Raising a lower bound a few operators at a time: two empty orbitals and two lone pairs of Be₂ at 2.70 Å

Be₂, with its nuclei 2.70 Å apart along z. We keep 4 electrons in 4 delocalized RHF/cc-pVTZ orbitals, named by their main parts, and freeze the other 4. Filled in the mean field: 1 = s(Be2) + s(Be1), 2 = s(Be2) − s(Be1). Empty: 3 = p(Be2) − p(Be1), 4 = p(Be2) + p(Be1).

Let a_p and b_p remove an up and a down electron from orbital p, and E_pq = a_p†a_q + b_p†b_q. Then H = Σ h_pq E_pq + ½ Σ (pq|rs) (E_pq E_rs − δ_qr E_ps) is defined by these rounded integrals, with h_pq = h_qp and (pq|rs) = (qp|rs) = (rs|pq). Any others are set to zero. That can drop small repulsion integrals, apart from their mean field, which we add to h. With that and the rounding, this H is only a model of the active space. Energies are in millihartree.
h11 = −1124, h22 = −946, h33 = −909, h44 = −807, h13 = 100, h24 = 64
(11|11) = 306, (11|22) = 255, (11|33) = 274, (11|44) = 310, (22|22) = 252, (22|33) = 257, (22|44) = 266, (33|33) = 280, (33|44) = 290, (44|44) = 332
(12|12) = 70, (13|13) = 47, (14|14) = 40, (23|23) = 63, (24|24) = 34, (34|34) = 76
(11|13) = −48, (11|24) = −41, (22|24) = −6, (33|13) = −13, (33|24) = −6, (44|13) = −41, (44|24) = −36
(12|14) = −25, (12|23) = 52, (12|34) = 66, (13|24) = 35, (14|23) = 8, (14|34) = −23, (23|34) = 54

E₀ is the lowest energy of this finite-basis H for 4 electrons with total spin 0. ⟨H⟩ is linear in the moments γ_pq = ⟨E_pq⟩ and Γ(pq|rs) = ⟨E_pq E_rs⟩ − δ_qr γ_ps, the spin-free one- and two-electron reduced density matrices (RDMs). As H is real, we can take the state to be real, with γ_pq = γ_qp and Γ(pq|rs) = Γ(rs|pq) = Γ(qp|sr). Minimizing ⟨H⟩ over all values of the moments that meet a chosen set of necessary conditions is a semidefinite program, and gives a lower bound (the variational 2-RDM method, or bootstrap).

Our operators are the excitations E_pq, the triplet excitations M_pq = √6 b_p†a_q, the singlet pairs S_pq = b_q a_p + b_p a_q, the triplet pairs T_pq = √6 a_q a_p, the hole pairs S† and T†, and c_p = √2 a_p and c†. The square roots only clear fractions. Averaging a state over all directions of its spin leaves γ and Γ unchanged, so we always do so, for trial states too. Then γ and Γ determine the averages of our operators' products. Normal ordering gives
⟨E_pq†E_rs⟩ = δ_pr γ_qs + Γ(qp|rs)
⟨M_pq†M_rs⟩ = 3δ_pr γ_qs − Γ(qp|rs) − 2Γ(qs|rp)
⟨S_pq†S_rs⟩ = Γ(pr|qs) + Γ(ps|qr)
⟨T_pq†T_rs⟩ = Γ(pr|qs) − Γ(ps|qr)
For holes, add 2δ_pq w_rs + 2δ_rs w_pq − δ_ps w_rq − δ_rq w_ps to each Γ(pq|rs), where w = δ − γ.

The N-representability conditions that we impose are:
- Sum rules, two for the number of electrons and one for the total spin: Σ γ_pp = 4, Σ_r Γ(pq|rr) = 3γ_pq and Σ_r Γ(pr|rq) = 0.
- Box bounds: 0 ≤ γ_pp ≤ 2, 0 ≤ Γ(pp|qq) ≤ 4, and any other γ is within ±1 and Γ within ±2.
- ⟨A†A⟩ ≥ 0 for each single operator A above.
- The square O†O has ⟨O†O⟩ ≥ 0 for every real combination O of the operators in a chosen basis, so that their moment matrix ⟨A†B⟩ is positive semidefinite. It has a block for each type of operator, and the constant 1 counts as type E. Complete blocks give the P (S, T), Q (S†, T†) and G (E, M) conditions.

This H is small enough to diagonalize, so we do that first. To make a trial state, we take the main kets of the exact lowest state, and optimize and round their amplitudes. This trial state, which we don't normalize, gives an upper bound. In its kets, pq creates the singlet pair a_p†b_q† + a_q†b_p†, and pp creates a_p†b_p†.
ψ = 100|11 22⟩ − 34|11 33⟩ − 8|22 44⟩ − 6|13 24⟩ − 5|13 22⟩ − 5|22 33⟩ + 4|11 24⟩ + 4|12 34⟩ + 3|33 44⟩
Its energy is U ≈ −2739.781, and its correlation energy, counted from its first ket, is 38. The orbitals hold 1.95, 1.77, 0.23 and 0.04 electrons, each rounded separately. By the gap we mean U minus the lower bound, and by a gain or loss a rise or fall of the lower bound. We also solve with complete blocks beforehand, and use that bound and E₀ to judge our progress and decide when to stop.

We start with the operators that act only within orbitals {2, 3}:
Block E: 1, E22, E23, E32, E33
Block M: M22, M23, M32, M33
Block S: S22, S23, S33
Block S†: S22†, S23†, S33†
Block T: T23
Block T†: T23†
Block c: c2, c3
Block c†: c2†, c3†
The bound is then −5921.

At each step we look for single operators or small groups that would rule out the current minimizer, and shortlist them, mainly by cheap estimates that use ψ. We try each candidate by solving again, and keep the one that raises the bound most per operator. Those that we show or work through are picked afterwards: the winner, and a sample that favours large gains and violations. Choices are made before rounding, and ties or very near ties are broken arbitrarily. Gains, losses and computed bounds follow from the rounded gaps, so a very small gain or loss shows as zero. Moments, matrix entries, weights and other diagnostics are each rounded from unrounded values, so they can disagree in the last digits, or show as zero when small. Numbers are computed in floating point unless they are called proved. Proved bounds are rounded outwards, and the windows between them come from the printed numbers, as do percentages. By the minimizer we mean the optimal moments, taken near their analytic centre if they aren't unique.

The dual solution is a certificate: it writes ⟨H⟩ as the bound plus nonnegative terms, such as weighted squares. A term's slack is its value in ψ, so the slacks add up to the gap and show where the bound, or ψ, falls short. In a tight certificate, an operator's square can therefore have a large weight only if the operator nearly annihilates ψ. A certificate's split into squares isn't unique, so squares that we quote in different places can come from different splits.

Step 1. The gap is 3181. We try 41 candidates, and show 8.
Slack in each block or other part of the certificate, leaving out any that rounds to zero: box bounds 3160, single operators 16, M 3, T 1, T† 1.
(a) The minimizer has Γ(12|23) = −2 (0.09 in ψ; coefficient 104 in ⟨H⟩, counting every term with this moment), Γ(13|22) = −2 (−0.17 in ψ; coefficient 0 in ⟨H⟩), γ22 = 1.87, γ33 = 0.13, Γ(11|33) = 0.26, Γ(13|31) = −0.13 and Γ(22|22) = 1.87. For O = M13 − M22,
⟨O†O⟩ = [3γ33 − 2Γ(11|33) − Γ(13|31)] + [3γ22 − 3Γ(22|22)] + 2[2Γ(12|23) + Γ(13|22)] = 0.00 + 0.00 − 12.00 = −12.00, against 0.1 in ψ.
Adding M13 would constrain Γ(12|23), Γ(13|22) and Γ(13|33), whose box-bound terms have slack 197 + 122 + 61 = 380. It gains 540.
(b) The minimizer has Γ(23|43) = −2 (−0.02 in ψ; coefficient 108 in ⟨H⟩), γ44 = 0, Γ(23|32) = 0 and Γ(34|43) = 0. For O = E23 + E34,
⟨O†O⟩ = [γ33 + Γ(23|32)] + [γ44 + Γ(34|43)] + 2Γ(23|43) = 0.13 + 0.00 − 4.00 = −3.87, against 0.20 in ψ.
Adding E34 would constrain Γ(23|43) and Γ(23|34), whose box-bound terms have slack 213 + 207 = 420. It gains 432.
Gains from other candidates: E12 → 444; E14 → 64; M24 → 440; M42 → 328; S13† and S24† → 687; S14† → 280.
We keep M13, which moves an electron from p(Be2) − p(Be1) to s(Be2) + s(Be1) and flips its spin. Since M13 puts an electron into the nearly full s(Be2) + s(Be1), it nearly annihilates ψ, and its square averages to only 0.026 there. The new certificate has M13 in the square of M22 − 0.94 M13 + 0.35 M33, with weight 36.

Step 2. The gap is 2641. We try 42 candidates.
Terms with most slack, taking at most one from each block: 132(2 + Γ(12|43)) has 263; 132(2 + Γ(12|34)) has 251; 108(2 + Γ(23|43)) has 213.
The off-diagonal moments that lower the minimizer's energy most, relative to ψ, are Γ(12|43) = −2 (−0.01 in ψ; coefficient 132 in ⟨H⟩), Γ(12|34) = −2 (−0.10 in ψ; coefficient 132 in ⟨H⟩), Γ(23|34) = −2 (0.00 in ψ; coefficient 108 in ⟨H⟩) and Γ(23|43) = −2 (−0.02 in ψ; coefficient 108 in ⟨H⟩).
As a check, we then solve for each operator not yet in block E, with these gains: E11 → 0; E12 → 207; E13 → 0; E14 → 64; E21 → 154; E24 → 254; E31 → 0; E34 → 422; E41 → 40; E42 → 233; E43 → 398; E44 → 0.
And for each not yet in block M: M11 → 50; M12 → 208; M14 → 281; M21 → 154; M24 → 836; M31 → 90; M34 → 385; M41 → 71; M42 → 371; M43 → 207; M44 → 50.
And for each not yet in block S: S11 → 110; S12 → 0; S13 → 187; S14 → 280; S24 → 334; S34 → 162; S44 → 220.
And for each not yet in block S†: S11† → 232; S12† → 0; S13† → 208; S14† → 280; S24† → 299; S34† → 212; S44† → 82.
The same check in blocks T and c† gives only gains that round to zero.
The best of these is also the best of our candidates. We keep M24, which moves an electron from p(Be2) + p(Be1) to s(Be2) − s(Be1) and flips its spin. Since M24 takes an electron from the nearly empty p(Be2) + p(Be1), it nearly annihilates ψ, and its square averages to only 0.013 there. The new certificate has M24 in the square of M24 − 0.61 M13 − 0.53 M33 − 0.19 M22, with weight 54, and its cross terms with M24 supply all of the coefficient 132 of Γ(12|43) in ⟨H⟩.

Step 3. The gap is 1805. We try 44 candidates, and show 9.
Terms with most slack: 132(2 + Γ(12|34)) has 251; 108(2 + Γ(23|43)) has 213; 104(2 + Γ(12|32)) has 205.
(a) The minimizer has Γ(12|12) = −2 (0.03 in ψ; coefficient 70 in ⟨H⟩) and Γ(12|32) = −2 (−0.03 in ψ; coefficient 104 in ⟨H⟩). For A = S11†, B = S22†, C = S13† and D = S44†,
⟨A†A⟩ = 4 − 4γ11 + 2Γ(11|11) = 0
⟨A†B⟩ = 2Γ(12|12) = −4, ⟨B†B⟩ = 4 − 4γ22 + 2Γ(22|22) = 0.26
⟨A†C⟩ = −2γ13 + 2Γ(11|13) = −4, ⟨B†C⟩ = 2Γ(12|32) = −4, ⟨C†C⟩ = 2 − γ11 − γ33 + Γ(11|33) + Γ(13|31) = 0
⟨A†D⟩ = 2Γ(14|14) = −4, ⟨B†D⟩ = 2Γ(24|24) = −4, ⟨C†D⟩ = 2Γ(14|34) = 4, ⟨D†D⟩ = 4 − 4γ44 + 2Γ(44|44) = 4
So O = A + B + 0.7C + 0.4D has ⟨O†O⟩ = −22, against 0.9 in ψ.
Adding S11†, S13† and S44† would constrain Γ(12|32), Γ(34|34), Γ(12|12), Γ(14|34) and 3 more, whose box-bound terms have slack 205 + 153 + 142 + 92 + 232 = 824. They gain 743, and separately they gain 224, 208 and 82.
(b) The minimizer has Γ(12|14) = 2 (0.01 in ψ; coefficient −50 in ⟨H⟩) and Γ(12|32) = −2 (−0.03 in ψ; coefficient 104 in ⟨H⟩). For A = M14, B = M21 and C = M32,
⟨A†A⟩ = 3γ44 − 2Γ(11|44) − Γ(14|41) = 0
⟨A†B⟩ = −3Γ(12|14) = −6, ⟨B†B⟩ = 3γ11 − 2Γ(11|22) − Γ(12|21) = 0.39
⟨A†C⟩ = −2Γ(13|24) − Γ(14|23) = 6, ⟨B†C⟩ = −3Γ(12|32) = 6, ⟨C†C⟩ = 3γ22 − 2Γ(22|33) − Γ(23|32) = 5.61
So O = A + B − 0.7C has ⟨O†O⟩ = −26, against 2.4 in ψ.
Adding M14 and M21 would constrain Γ(12|34), Γ(12|32), Γ(13|24), Γ(12|14) and 2 more, whose box-bound terms have slack 251 + 205 + 120 + 100 + 64 = 740. They gain 457, and separately they gain 172 and 154.
Gains from other candidates: E12 and E43 → 487; E14 → 62; M14 → 172; M44 → 167; S24 → 222; S44 → 213; T14† → 8.
We keep S11†, S13† and S44†.

Step 4. The gap is 1062. We try 45 candidates, and show 11.
Slack by part: box bounds 908, single operators 10, E 1, M 12, S 7, S† 124.
Terms with most slack: 132(2 + Γ(12|34)) has 251; 108(2 + Γ(23|43)) has 213.
(a) The minimizer has Γ(23|43) = −2 (−0.02 in ψ; coefficient 108 in ⟨H⟩), γ33 = 0.03, γ44 = 0.01, Γ(23|32) = −0.02 and Γ(34|43) = −0.01. For O = E23 + E34,
⟨O†O⟩ = [γ33 + Γ(23|32)] + [γ44 + Γ(34|43)] + 2Γ(23|43) = 0.01 + 0.00 − 4.00 = −3.99, against 0.20 in ψ.
Adding E34 would constrain Γ(23|43) and γ24, whose box-bound terms have slack 213 + 15 = 228. It gains 216.
(b) The minimizer has Γ(22|44) = 0, Γ(24|42) = 0 and Γ(33|33) = 0.01. For O = S24 + S33,
⟨O†O⟩ = [Γ(22|44) + Γ(24|42)] + 2Γ(33|33) + 4Γ(23|43) = 0.00 + 0.02 − 8.00 = −7.98, against 0.38 in ψ.
Adding S24 would constrain Γ(23|43), whose box-bound term has slack 213. It gains 229.
(c) The minimizer has Γ(24|44) = −1.99 (0.00 in ψ; coefficient −72 in ⟨H⟩) and Γ(23|43) = −2 (−0.02 in ψ; coefficient 108 in ⟨H⟩). For A = S24†, B = S44† and C = S33†,
⟨A†A⟩ = 2 − γ22 − γ44 + Γ(22|44) + Γ(24|42) = 0
⟨A†B⟩ = −2γ24 + 2Γ(24|44) = −5.97, ⟨B†B⟩ = 4 − 4γ44 + 2Γ(44|44) = 3.98
⟨A†C⟩ = 2Γ(23|43) = −4, ⟨B†C⟩ = 2Γ(34|34) = −3.95, ⟨C†C⟩ = 4 − 4γ33 + 2Γ(33|33) = 3.92
So O = A + 0.8B + 0.6C has ⟨O†O⟩ = −14, against 3.7 in ψ.
Adding S24† would constrain Γ(12|34), Γ(23|43), Γ(12|14), Γ(14|32) and γ24, whose box-bound terms have slack 251 + 213 + 100 + 32 + 15 = 611. It gains 448.
Gains from other candidates: E31 → 12; E41 → 34; M14 → 199; M14, M21 and M41 → 363; M34 and M43 → 296; M41 → 90; M43 → 174; c4 → 12.
We keep S24†, which puts a singlet pair into s(Be2) − s(Be1) and p(Be2) + p(Be1).

Step 5. The gap is 614. We try 41 candidates, and show 12.
Slack by part: box bounds 472, single operators 6, M 12, S† 124.
Terms with most slack: 100(2 − Γ(14|32)) has 201; 70(2 + Γ(13|24)) has 120; the square of S33† + 0.9 S44† + 0.84 S24† − 0.53 S13† + … with weight 21 has 109.
(a) The minimizer has Γ(14|32) = 2 (−0.01 in ψ; coefficient 16 in ⟨H⟩), γ33 = 0.05, γ44 = 0.02, Γ(14|41) = −0.01 and Γ(23|32) = −0.01. For O = E14 − E23,
⟨O†O⟩ = [γ44 + Γ(14|41)] + [γ33 + Γ(23|32)] − 2Γ(14|32) = 0.01 + 0.04 − 4.00 = −3.95, against 0.24 in ψ.
Adding E14 would constrain Γ(14|32) and Γ(14|23), whose box-bound terms have slack 201 + 33 = 234. It gains 174.
(b) The minimizer has γ24 = −1 (0.08 in ψ; coefficient 128 in ⟨H⟩), γ22 = 1.95, Γ(22|33) = 0.01, Γ(23|34) = −0.17, Γ(24|33) = 0.33, Γ(33|44) = 0.03 and Γ(34|43) = −0.02. For O = M34 + 0.5 M32,
⟨O†O⟩ = [3γ44 − 2Γ(33|44) − Γ(34|43)] + 0.25[3γ22 − 2Γ(22|33) − Γ(23|32)] + [3γ24 − Γ(23|34) − 2Γ(24|33)] = 0.02 + 1.46 − 3.49 = −2.01, against 1.6 in ψ.
Adding M34 would constrain γ24, whose box-bound term has slack 28. It gains 20.
(c) The minimizer has Γ(13|24) = −2 (−0.28 in ψ; coefficient 70 in ⟨H⟩), Γ(14|23) = −2 (0.04 in ψ; coefficient 16 in ⟨H⟩) and Γ(11|44) = 0.01. For O = M14 − 0.6 M32,
⟨O†O⟩ = [3γ44 − 2Γ(11|44) − Γ(14|41)] + 0.36[3γ22 − 2Γ(22|33) − Γ(23|32)] + 1.2[2Γ(13|24) + Γ(14|23)] = 0.05 + 2.10 − 7.20 = −5.05, against 1.3 in ψ.
Adding M14 would constrain Γ(14|32), Γ(13|24), Γ(14|23) and Γ(12|34), whose box-bound terms have slack 201 + 120 + 33 + 31 = 385. It gains 127.
Gains from other candidates: E13 → 14; M42 → 72; M43 → 2; S12 → 10; S14 → 8; S34† → 16; T13 and T24 → 229; T12† → 14; T13† and T24† → 229.
We keep E14, which moves an electron from p(Be2) + p(Be1) to s(Be2) + s(Be1).

Step 6. The gap is 440. We try 37 candidates, and show 11.
(a) The minimizer has Γ(13|22) = −2 (−0.17 in ψ; coefficient 0 in ⟨H⟩), Γ(22|22) = 0.32 (1.74 in ψ), γ11 = 0.78 (1.95 in ψ), γ22 = 0.78 and Γ(13|31) = 0.30. For O = E22 + E31,
⟨O†O⟩ = [γ22 + Γ(22|22)] + [γ11 + Γ(13|31)] + 2Γ(13|22) = 1.10 + 1.08 − 4.00 = −1.82, against 4.9 in ψ.
Adding E31 would constrain Γ(13|22), whose box-bound term has slack 13. It gains 10.
(b) The minimizer has Γ(12|34) = −2 (−0.10 in ψ; coefficient 132 in ⟨H⟩), Γ(14|32) = 0.94 (−0.01 in ψ; coefficient 16 in ⟨H⟩), Γ(11|33) = 0.53, Γ(22|44) = 0.77 and Γ(24|42) = 0.77. For O = T13 + T24,
⟨O†O⟩ = [Γ(11|33) − Γ(13|31)] + [Γ(22|44) − Γ(24|42)] + 2[Γ(12|34) − Γ(14|32)] = 0.23 + 0.00 − 5.88 = −5.65, against 0.47 in ψ.
Adding T13 and T24 would constrain Γ(12|34), whose box-bound term has slack 39. They gain 85, though neither helps alone.
(c) The minimizer has Γ(12|34) = −2 (−0.10 in ψ; coefficient 132 in ⟨H⟩) and γ44 = 1.15 (0.04 in ψ). For A = T13† and B = T24†,
⟨A†A⟩ = 6 − 3γ11 − 3γ33 + Γ(11|33) − Γ(13|31) = 0
⟨A†B⟩ = Γ(12|34) − Γ(14|32) = −2.94, ⟨B†B⟩ = 6 − 3γ22 − 3γ44 + Γ(22|44) − Γ(24|42) = 0.23
So O = A + B has ⟨O†O⟩ = −5.7, against 0.47 in ψ.
Adding T13† and T24† would constrain Γ(12|34), whose box-bound term has slack 39. They gain 85, though neither helps alone.
Gains from other candidates: E13 → 6; M11 → 109; M43 → 5; M44 → 109; S12 and S34 → 122; S12†, S14† and S34† → 181; S14† → 14; T12 → 5.
We keep M11, which flips the spin in s(Be2) + s(Be1).

Step 7. The gap is 331. We try 39 candidates, and show 10.
Terms with most slack: 70(2 + Γ(13|24)) has 120; the square of S33† + 0.66 S24† + 0.61 S44† + 0.4 S22† + … with weight 31 has 117.
(a) The minimizer has Γ(13|42) = −2 (0.01 in ψ; coefficient 70 in ⟨H⟩), Γ(12|43) = 0.64 (−0.01 in ψ; coefficient 132 in ⟨H⟩), Γ(11|44) = 0.16, Γ(14|41) = 0.08, Γ(22|33) = 0.22 and Γ(23|32) = −0.05. For O = T14 − T23,
⟨O†O⟩ = [Γ(11|44) − Γ(14|41)] + [Γ(22|33) − Γ(23|32)] − 2[Γ(12|43) − Γ(13|42)] = 0.08 + 0.27 − 5.28 = −4.93, against 0.17 in ψ.
Adding T14 would constrain Γ(13|42), whose box-bound term has slack 8. It gains 7.
(b) The minimizer has Γ(13|24) = −2 (−0.28 in ψ; coefficient 70 in ⟨H⟩), γ22 = 1.29, γ44 = 0.42 and Γ(14|23) = 0.02. For O = M14 − 0.7 M32,
⟨O†O⟩ = [3γ44 − 2Γ(11|44) − Γ(14|41)] + 0.49[3γ22 − 2Γ(22|33) − Γ(23|32)] + 1.4[2Γ(13|24) + Γ(14|23)] = 0.86 + 1.71 − 5.57 = −3.00, against 1.9 in ψ.
Adding M14 would constrain Γ(13|24), whose box-bound term has slack 120. It gains 62.
(c) The minimizer has Γ(13|22) = −2 (−0.17 in ψ; coefficient 0 in ⟨H⟩), γ33 = 0.77, Γ(13|31) = −0.10, Γ(22|22) = 1.18, Γ(22|24) = −0.42 and Γ(24|42) = 0.17. For O = E13 + 0.7 E42 + 0.5 E22,
⟨O†O⟩ = [γ33 + Γ(13|31)] + 0.49[γ22 + Γ(24|42)] + 0.25[γ22 + Γ(22|22)] + 1.4Γ(13|24) + Γ(13|22) + 0.7Γ(22|24) = 0.67 + 0.72 + 0.62 − 2.80 − 2.00 − 0.29 = −3.08, against 1.3 in ψ.
Adding E13 and E42 would constrain Γ(13|24) and Γ(13|22), whose box-bound terms have slack 120 + 13 = 133. They gain 80, and separately they gain 10 and 13.
Gains from other candidates: E42 → 13; M12 and M34 → 34; M31 → 9; S12† → 8; S12† and S34† → 57; T14† and T34† → 31; T34† → 16.
We keep M14, which moves an electron from p(Be2) + p(Be1) to s(Be2) + s(Be1) and flips its spin. The new certificate has M14 in the square of M14 − 0.79 M32 − 0.37 M23, with weight 22, and its cross terms with M14 supply all of the coefficient 70 of Γ(13|24) in ⟨H⟩.

Step 8. The gap is 269.1. We try 39 candidates.
Slack by part: box bounds 40, single operators 4, E 4, M 93, S† 128.
Off the diagonal, the energy is lowered most by Γ(23|34) = −1.38 (0.00 in ψ; coefficient 108 in ⟨H⟩), Γ(13|42) = −2 (0.01 in ψ; coefficient 70 in ⟨H⟩), Γ(13|44) = 1.59 (−0.01 in ψ; coefficient −82 in ⟨H⟩) and Γ(13|24) = −1.45 (−0.28 in ψ; coefficient 70 in ⟨H⟩).
As a check, we then solve for each operator not yet in block E, with these gains: E11 → 1.9; E12 → 22.0; E13 → 11.3; E21 → 1.9; E24 → 13.4; E31 → 13.7; E34 → 20.3; E41 → 0.0; E42 → 14.4; E43 → 21.1; E44 → 1.9.
And for each not yet in block M: M12 → 23.4; M21 → 30.4; M31 → 0.4; M34 → 24.2; M41 → 7.4; M42 → 7.0; M43 → 12.9; M44 → 0.0.
And for each not yet in block S: S11 → 0.0; S12 → 14.5; S13 → 0.4; S14 → 15.0; S24 → 0.2; S34 → 2.1; S44 → 1.7.
And for each not yet in block S†: S12† → 10.9; S14† → 15.0; S34† → 2.5.
And for each not yet in block T: T12 → 7.3; T13 → 0.0; T14 → 4.6; T24 → 0.0; T34 → 12.9.
And for each not yet in block T†: T12† → 3.2; T13† → 0.0; T14† → 4.6; T24† → 0.0; T34† → 13.4.
The best of these is also the best of our candidates. We keep M21, which moves an electron from s(Be2) + s(Be1) to s(Be2) − s(Be1) and flips its spin.

If a square averages to −v at the minimizer, forcing it up to zero should raise the bound by about kv²/2, where k is its stiffness. A new operator often gains more than that, since it allows other squares too. One extra solve gives the stiffness of every square: 1/k = gᵀ(∇²Φ)⁻¹g, where g is the gradient of that average with respect to the independent moments, and Φ = −μ Σ log det is the interior-point solver's barrier, summed over the blocks and scalar inequalities, at the central path's point with μ = gap/200. These estimates can be a poor guide, so we leave them out at steps where box bounds account for much of the gap.

Step 9. The gap is 238.7. We try 34 candidates, and show 8.
(a) The minimizer has Γ(13|42) = −2 (0.01 in ψ; coefficient 70 in ⟨H⟩) and Γ(34|34) = −1.15 (0.01 in ψ; coefficient 76 in ⟨H⟩). For A = M34, B = M12 and C = M43,
⟨A†A⟩ = 3γ44 − 2Γ(33|44) − Γ(34|43) = 0
⟨A†B⟩ = −Γ(12|43) − 2Γ(13|42) = 3.71, ⟨B†B⟩ = 3γ22 − 2Γ(11|22) − Γ(12|21) = 0.23
⟨A†C⟩ = −3Γ(34|34) = 3.44, ⟨B†C⟩ = −Γ(12|34) − 2Γ(14|32) = −0.39, ⟨C†C⟩ = 3γ33 − 2Γ(33|44) − Γ(34|43) = 0.40
So O = A − 0.7B − 0.7C has ⟨O†O⟩ = −10, against 0.6 in ψ.
Adding M12, M34 and M43 would give the enlarged matrix the lowest eigenvalue −7.2, whose eigenvector's square has stiffness 4.1, which suggests a gain of 106. They gain 79.4, and separately they gain 26.3, 18.0 and 11.2.
(b) The minimizer has Γ(34|34) = −1.15 (0.01 in ψ; coefficient 76 in ⟨H⟩), Γ(33|44) = 1.13 (0.03 in ψ), γ33 = 0.73, γ44 = 0.60 and Γ(34|43) = −0.46. For O = M34 − 0.9 M43,
⟨O†O⟩ = [3γ44 − 2Γ(33|44) − Γ(34|43)] + 0.81[3γ33 − 2Γ(33|44) − Γ(34|43)] + 5.4Γ(34|34) = 0.00 + 0.32 − 6.21 = −5.89, against 0.62 in ψ.
Adding M34 and M43 would give eigenvalue −5.7 and stiffness 7.0, so we expect 114. They gain 62.3, and separately they gain 18.0 and 11.2.
(c) The minimizer has Γ(23|34) = −1.20 (0.00 in ψ; coefficient 108 in ⟨H⟩), γ22 = 1.27, γ24 = −0.20 and Γ(23|32) = −0.07. For O = E34 + 0.7 E32,
⟨O†O⟩ = [γ44 + Γ(34|43)] + 0.49[γ22 + Γ(23|32)] + 1.4[γ24 + Γ(23|34)] = 0.14 + 0.59 − 1.96 = −1.23, against 1.0 in ψ.
Adding E34 would give eigenvalue −1.1 and stiffness 61, so we expect 37. It gains 25.1.
Gains from other candidates: E24 → 11.4; M31 → 3.3; M43 → 11.2; S14 → 13.3; S14† → 13.1.
We keep M34 and M43.

Step 10. The gap is 176.4. We try 32 candidates, and show 13.
Slack by part: single operators 2, E 10, M 128, S† 36.
(a) The minimizer has Γ(12|43) = −0.79 (−0.01 in ψ; coefficient 132 in ⟨H⟩), Γ(11|44) = 0.31, Γ(13|42) = −0.09, Γ(14|41) = −0.01, Γ(22|33) = 0.40 and Γ(23|32) = −0.03. For O = T14 + 0.9 T23,
⟨O†O⟩ = [Γ(11|44) − Γ(14|41)] + 0.81[Γ(22|33) − Γ(23|32)] + 1.8[Γ(12|43) − Γ(13|42)] = 0.32 + 0.35 − 1.26 = −0.59, against 0.095 in ψ.
Adding T14 would give eigenvalue −0.32 and stiffness 7.5, so we expect 0.4. It gains 0.3.
(b) The minimizer has Γ(12|34) = −1.69 (−0.10 in ψ; coefficient 132 in ⟨H⟩), Γ(14|32) = 1.04 (−0.01 in ψ; coefficient 16 in ⟨H⟩), Γ(11|33) = 0.92, Γ(13|31) = 0.16, Γ(22|44) = 0.22 and Γ(24|42) = 0.22. For O = T24 + 0.9 T13,
⟨O†O⟩ = [Γ(22|44) − Γ(24|42)] + 0.81[Γ(11|33) − Γ(13|31)] + 1.8[Γ(12|34) − Γ(14|32)] = 0.00 + 0.62 − 4.91 = −4.29, against 0.37 in ψ.
Adding T13 and T24 would give eigenvalue −2.4 and stiffness 31, so we expect 89. They gain 64.8, though neither helps alone.
(c) The minimizer has Γ(23|34) = −1.31 (0.00 in ψ; coefficient 108 in ⟨H⟩), Γ(34|43) = −0.86 (0.01 in ψ; coefficient 76 in ⟨H⟩), γ22 = 0.82, γ24 = 0.20 and γ44 = 0.93. For O = E34 + 0.7 E32,
⟨O†O⟩ = [γ44 + Γ(34|43)] + 0.49[γ22 + Γ(23|32)] + 1.4[γ24 + Γ(23|34)] = 0.07 + 0.39 − 1.55 = −1.09, against 1.0 in ψ.
Adding E34 would give eigenvalue −1.0 and stiffness 120, so we expect 60. It gains 59.7.
Gains from other candidates: E21 and E34 → 115.1; E24 → 4.2; E42 → 5.8; M12 → 17.1; M31 → 17.2; S11 → 0.1; S14† → 11.3; S34† → 2.7; T13† and T24† → 64.8; T34† → 3.4.
We keep E34, which moves an electron from p(Be2) + p(Be1) to p(Be2) − p(Be1).

Step 11. The gap is 116.7. We try 30 candidates, and show 9.
Terms with most slack: the square of M14 − 0.74 M32 + 0.55 M34 + 0.39 M21 + … with weight 23 has 56; the square of E34 + 0.54 E32 + 0.23 E14 + 0.12 E23 with weight 47 has 27; the square of S11† + 0.85 S22† + 0.51 S33† + 0.43 S44† + … with weight 23 has 13.
(a) The minimizer has γ22 = 0.94 (1.77 in ψ), Γ(22|24) = 0.67 (0.08 in ψ; coefficient −12 in ⟨H⟩), Γ(22|22) = 0.83, Γ(22|44) = 0.47 and Γ(24|42) = −0.12. For O = M22 + 0.7 M42,
⟨O†O⟩ = [3γ22 − 3Γ(22|22)] + 0.49[3γ22 − 2Γ(22|44) − Γ(24|42)] − 4.2Γ(22|24) = 0.33 + 0.98 − 2.81 = −1.50, against 2.3 in ψ.
Adding M42 would give eigenvalue −1.8 and stiffness 5.7, so we expect 9.2. It gains 7.8.
(b) The minimizer has Γ(12|34) = −1.47 (−0.10 in ψ; coefficient 132 in ⟨H⟩), Γ(14|32) = 0.84 (−0.01 in ψ; coefficient 16 in ⟨H⟩), Γ(11|33) = 1.57 and Γ(13|31) = −0.45. For O = T24 + 0.7 T13,
⟨O†O⟩ = [Γ(22|44) − Γ(24|42)] + 0.49[Γ(11|33) − Γ(13|31)] + 1.4[Γ(12|34) − Γ(14|32)] = 0.59 + 0.99 − 3.23 = −1.65, against 0.22 in ψ.
Adding T13 and T24 would give eigenvalue −1.1 and stiffness 43, so we expect 26. They gain 25.6, though neither helps alone.
(c) The minimizer has γ11 = 1.36, γ44 = 0.59, Γ(12|21) = −0.73 and Γ(34|43) = −0.44. For O = E34 + 0.8 E21,
⟨O†O⟩ = [γ44 + Γ(34|43)] + 0.64[γ11 + Γ(12|21)] + 1.6Γ(12|34) = 0.15 + 0.40 − 2.35 = −1.80, against 0.04 in ψ.
Adding E21 would give eigenvalue −1.2 and stiffness 92, so we expect 66. It gains 55.4.
Gains from other candidates: E12, E21 and E43 → 67.5; M12 → 3.9; S12† and S34† → 26.7; T12 → 0.1; T14 → 0.1; T34 → 6.1.
We keep E21, which moves an electron from s(Be2) + s(Be1) to s(Be2) − s(Be1). To see why E34 and E21 go together, note that E34|12 34⟩ = 2 E21|11 33⟩ and E34|13 24⟩ = −E21|11 33⟩. In ψ, |12 34⟩, |13 24⟩ and |11 33⟩ have amplitudes 4, −6 and −34, so they cancel in E34 + 0.41 E21. Its square averages to 0.0041 in ψ, against 0.047 for E34 alone. The new certificate has E21 in the square of E34 + 0.46 E21 + 0.36 E23 + 0.32 E32 + …, with weight 94, and its cross terms with E21 supply 87 of the coefficient 132 of Γ(12|34) in ⟨H⟩.

Step 12. The gap is 61.3. We try 22 candidates, and show 12.
Slack by part: E 9, M 42, S† 10.
Terms with most slack: the square of M14 − 0.43 M32 + 0.35 M43 + 0.26 M34 + … with weight 38 has 23; the square of S11† + 0.85 S22† + 0.43 S33† + 0.42 S24† + … with weight 27 has 9.
(a) The minimizer has Γ(13|24) = −1.19 (−0.28 in ψ; coefficient 70 in ⟨H⟩) and γ24 = −0.11 (0.08 in ψ; coefficient 128 in ⟨H⟩). For A = M14, B = M12 and C = M32,
⟨A†A⟩ = 3γ44 − 2Γ(11|44) − Γ(14|41) = 0.97
⟨A†B⟩ = 3γ24 − 2Γ(11|24) − Γ(12|41) = −0.26, ⟨B†B⟩ = 3γ22 − 2Γ(11|22) − Γ(12|21) = 0.27
⟨A†C⟩ = −2Γ(13|24) − Γ(14|23) = 2.03, ⟨B†C⟩ = −Γ(12|23) − 2Γ(13|22) = 0.39, ⟨C†C⟩ = 3γ22 − 2Γ(22|33) − Γ(23|32) = 4.89
So O = A + 0.9B − 0.5C has ⟨O†O⟩ = −0.44, against 0.75 in ψ.
Adding M12 would give eigenvalue −0.25 and stiffness 10, so we expect 0.3. It gains 1.0.
(b) The minimizer has Γ(12|43) = −0.42 (−0.01 in ψ; coefficient 132 in ⟨H⟩), γ11 = 1.66 (1.95 in ψ), γ33 = 0.35, Γ(12|21) = −1.52 and Γ(34|43) = −0.22. For O = E21 + E43,
⟨O†O⟩ = [γ11 + Γ(12|21)] + [γ33 + Γ(34|43)] + 2Γ(12|43) = 0.14 + 0.13 − 0.84 = −0.57, against 0.46 in ψ.
Adding E43 would give eigenvalue −0.36 and stiffness 46, so we expect 3.0. It gains 11.7.
(c) The minimizer has Γ(11|44) = 0.05, Γ(13|42) = 0.14, Γ(14|41) = −0.05, Γ(22|33) = 0.05 and Γ(23|32) = −0.05. For O = S14 + S23,
⟨O†O⟩ = [Γ(11|44) + Γ(14|41)] + [Γ(22|33) + Γ(23|32)] + 2[Γ(12|43) + Γ(13|42)] = 0.00 + 0.00 − 0.56 = −0.56, against 0.009 in ψ.
Adding S14 would give eigenvalue −0.27 and stiffness 130, so we expect 4.7. It gains 7.8.
Gains from other candidates: E12 → 4.8; E41 → 3.4; M31 → 2.6; S34 → 2.4; S12† → 0.6; S12† and S34† → 8.2; S14† → 7.8; T14 → 1.5; T14† → 1.5.
We keep E43, which moves an electron from p(Be2) − p(Be1) to p(Be2) + p(Be1). The new certificate has E43 in the square of E34 + 0.48 E23 + 0.47 E21 + 0.29 E43 + …, with weight 80, and its cross terms with E43 supply 23 of the coefficient 108 of Γ(23|34) in ⟨H⟩.

Step 13. The gap is 49.6. We try 30 candidates, and show 7.
add | lowest eigenvector of the enlarged matrix | eigenvalue −v | eigenvector's square in ψ | k | kv²/2 | gain
E12 | 0.6 E14 + 0.6 E12 + 0.4 E34 + 0.2 E43 + … | −0.12 | 0.038 | 36 | 0.3 | 0.4
M12 | 0.7 M12 + 0.6 M14 − 0.3 M32 − 0.2 M34 + … | −0.89 | 0.23 | 9.1 | 3.6 | 7.9
S12 | S23 + 0.1 S12 | −0.032 | 0.021 | 430 | 0.2 | 0.4
S14 | 0.7 S23 + 0.7 S14 | −0.31 | 0.005 | 130 | 6.2 | 8.1
S44 | 0.8 S44 + 0.5 S33 + 0.3 S22 | −0.061 | 0.12 | 39 | 0.1 | 0.1
S12† | 0.9 S23† + 0.5 S12† | −0.10 | 0.021 | 260 | 1.3 | 1.8
S14† | 0.7 S23† + 0.7 S14† | −0.31 | 0.005 | 130 | 6.2 | 8.1
We keep S14, which takes a singlet pair from s(Be2) + s(Be1) and p(Be2) + p(Be1). The new certificate has S14 in the square of S14 + 0.65 S23, with weight 30, and its cross terms with S14 supply 39 of the coefficient 70 of Γ(13|42) in ⟨H⟩.

Step 14. The gap is 41.5. We try 30 candidates, and show 10.
Slack by part: single operators 0.1, E 5.7, M 25.0, S 0.2, S† 10.5.
Terms with most slack: the square of M14 + 0.32 M34 − 0.3 M32 + 0.09 M43 + … with weight 57 has 15; the square of S11† + 0.75 S22† + 0.42 S33† + 0.35 S44† + … with weight 29 has 9; the square of E34 + 0.45 E23 + 0.45 E21 + 0.44 E43 + … with weight 76 has 5.
add | eigenvector | −v | in ψ | k | kv²/2 | gain
E12 | 0.7 E14 + 0.6 E12 − 0.2 E32 + 0.2 E34 + … | −0.20 | 0.076 | 110 | 2.2 | 4.5
E24 | 0.8 E24 + 0.5 E33 + 0.2 E22 − 0.3 | −0.32 | 0.14 | 74 | 3.8 | 4.9
E24, E31 | 0.8 E24 + 0.4 E31 + 0.4 E33 + 0.1 E22 + … | −0.73 | 0.22 | 45 | 12 | 16.3
E24, E31, E42 | 0.8 E24 + 0.4 E33 + 0.4 E31 + 0.2 E42 + … | −0.83 | 0.29 | 34 | 12 | 21.3
M12 | 0.7 M14 + 0.6 M12 − 0.3 M32 + 0.1 M21 + … | −0.71 | 0.18 | 15 | 3.8 | 6.0
M41 | 0.7 M23 − 0.5 M43 + 0.4 M14 − 0.3 M41 + … | −0.50 | 0.36 | 41 | 5.1 | 4.2
S12 | 0.9 S23 − 0.4 S14 + 0.1 S12 | −0.036 | 0.018 | 280 | 0.2 | 0.5
S34 | 0.7 S23 + 0.7 S34 − 0.09 S14 | −0.24 | 0.035 | 130 | 3.7 | 4.6
S12†, S34† | 0.9 S12† + 0.3 S23† + 0.3 S34† | −0.17 | 0.040 | 610 | 8.8 | 11.5
T34 | 0.7 T23 − 0.7 T34 | −0.68 | 0.066 | 16 | 3.7 | 4.8
We keep E24 and E31. Note that E24|13 24⟩ = 2 E31|11 22⟩ and E24|12 34⟩ = −E31|11 22⟩. In ψ, |13 24⟩, |12 34⟩ and |11 22⟩ have amplitudes −6, 4 and 100, so they cancel in E24 + 0.16 E31. Its square averages to 0.0059 in ψ, against 0.051 for E24 alone. The new certificate has E31 in the square of E24 + 0.23 E31 + 0.15 E33 − 0.22 + …, with weight 59, and its cross terms with E31 supply 27 of the coefficient 70 of Γ(13|24) in ⟨H⟩.

In tables, O combines the new operators, and perhaps some already in the basis, so that its square has a negative average at the minimizer.

Steps 15 to 17, showing only what we keep:
step | gap | add | O | ⟨O†O⟩ | in ψ | gain
15 | 25.15 | E12 | E12 − 0.9 E14 + 0.5 E43 | −0.23 | 0.014 | 5.98
16 | 19.17 | E13, E42 | E13 + 0.8 E24 + 0.4 E42 | −0.25 | 0.16 | 9.22
17 | 9.95 | M41 | M14 − 0.2 M41 − 0.1 M32 | −0.15 | 0.091 | 4.95

With 22 operators added, the bound is −2744.78 and the gap is 5.00. We stop here to keep the program small.

To judge what completing one block would gain, we can add up kv²/2 over the negative eigenvectors that it would have at the last minimizer:
block | lowest eigenvalue | Σ kv²/2 | gain
E | −0.024 | 1.2 | 1.30
M | −0.10 | 0.69 | 0.99
S | −0.17 | 2.2 | 3.36
S† | −0.065 | 1.4 | 1.63
T | −0.0063 | 0.01 | 0.01
T† | −0.0063 | 0.01 | 0.01
Completing every block, which gives all of P, Q and G, would leave a gap of 1.157. Adding the T1 and T2 conditions as well, ⟨O†O + OO†⟩ ≥ 0 for every cubic O, would leave 0.154.

To see which of the first 16 choices still matter, we take each out of the final basis in turn:
operators | gain when added | loss if removed now
M13 | 540 | 1.20
M24 | 836 | 0.22
S11†, S13†, S44† | 743 | 8.74
S24† | 448 | 1.15
E14 | 174 | 3.16
M11 | 109 | 0.01
M14 | 62 | 6.60
M21 | 30.4 | 0.10
M34, M43 | 62.3 | 0.67
E34 | 59.7 | 25.6
E21 | 55.4 | 2.53
E43 | 11.7 | 14.00
S14 | 8.1 | 0.48
E24, E31 | 16.3 | 20.36
E12 | 5.98 | 12.85
E13, E42 | 9.22 | 12.84

Call an orbital full if it holds over 1.5 electrons in ψ, empty if under 0.5, and otherwise half-full. This is what the bound loses when a whole class of operators is taken out of the basis, leaving aside the constant and any linear operators:
block | takes electrons from | puts them into | operators | loss
E | full | full | 3 | 72.7
E | empty | full | 4 | 84.5
E | full | empty | 3 | 63.7
E | empty | empty | 3 | 98.8
M | full | full | 3 | 0.60
M | empty | full | 4 | 11.03
M | full | empty | 2 | 8.12
M | empty | empty | 3 | 1.11
S | empty, full | – | 2 | 0.48
S | full, full | – | 1 | 0.00
S | empty, empty | – | 1 | 0.00
S† | – | full, full | 2 | 9.38
S† | – | empty, full | 3 | 1.27
S† | – | empty, empty | 2 | 9.25
T | empty, full | – | 1 | 0.00
T† | – | empty, full | 1 | 0.00

A cheaper search takes the candidate with the highest score per operator at each step, without trying the others. Let −v be the lowest eigenvalue that the candidate's block would have at the minimizer, and s the average in ψ of that eigenvector's square. To offset the factors √6, we divide the violations in blocks M, T and T† by 3 before comparing them. From the same start, each score picks up to 13 operators, and stops sooner if it finds no candidate that fits. These are its picks, and the gap after each:
By the violation v: S24 → 2846; S13 → 2466; S44 → 2155; S11 → 1847; S12† → 1506; S14† → 948; S11† → 878; S34† → 805; E14 → 543; E12 → 358; E34 → 133.1; S13† → 91.8; E43 → 41.5.
By the relative violation v/(v + s): S14 → 2901; S34 → 2642; M24 → 2348; M44 → 2230; S13† → 1994; S11† → 1457; T12† → 1451; M13 → 1187; T14† → 1161; M34 → 948; S24† → 787; S44 → 594; S13 → 515.
By their product v²/(v + s): S11† → 2949; S13† → 2601; S24† → 2138; S44 → 1919; S14 → 1639; S34 → 1109; S44† → 886; S12 → 815; E14 → 547; E34 → 402; E12 → 131.4; S24 → 93.5; E21 → 46.3.
The search above left 116.7 after 13 operators.

The sum-of-squares certificate for the conditions that we chose, rounded to rational numbers and verified in exact arithmetic, proves E₀ ≥ −2744.79. These are some of its main squares:
weight | operator | slack
95 | E12 + 0.71 E34 + 0.64 E23 + 0.47 E43 + … | 0.8
72 | E24 + 0.64 E13 + 0.38 E22 − 0.8 + … | 0.6
39 | M14 + 0.18 M34 − 0.14 M32 − 0.13 M41 + … | 0.6
33 | S13† − 0.62 S11† + 0.43 S24† − 0.19 S33† + … | 0.5
30 | E14 + 0.57 E23 − 0.43 E34 + 0.21 E32 + … | 0.3
15 | S22† + 0.53 S11† + 0.39 S33† + 0.16 S24† + … | 0.5
Note that E12|12 34⟩ = 2 E43|11 33⟩ and E12|13 24⟩ = −E43|11 33⟩. In ψ, |12 34⟩, |13 24⟩ and |11 33⟩ have amplitudes 4, −6 and −34, so they cancel in E12 + 0.41 E43. Its square averages to 0.011 in ψ, against 0.053 for E12 alone.

With the trial state, we have proved −2744.79 ≤ E₀ ≤ −2739.78, a window of 5.01, or 13% of ψ's correlation energy. Our earlier diagonalization gave E₀ ≈ −2739.93, so the lower bound is off by 4.86 and the upper by 0.15.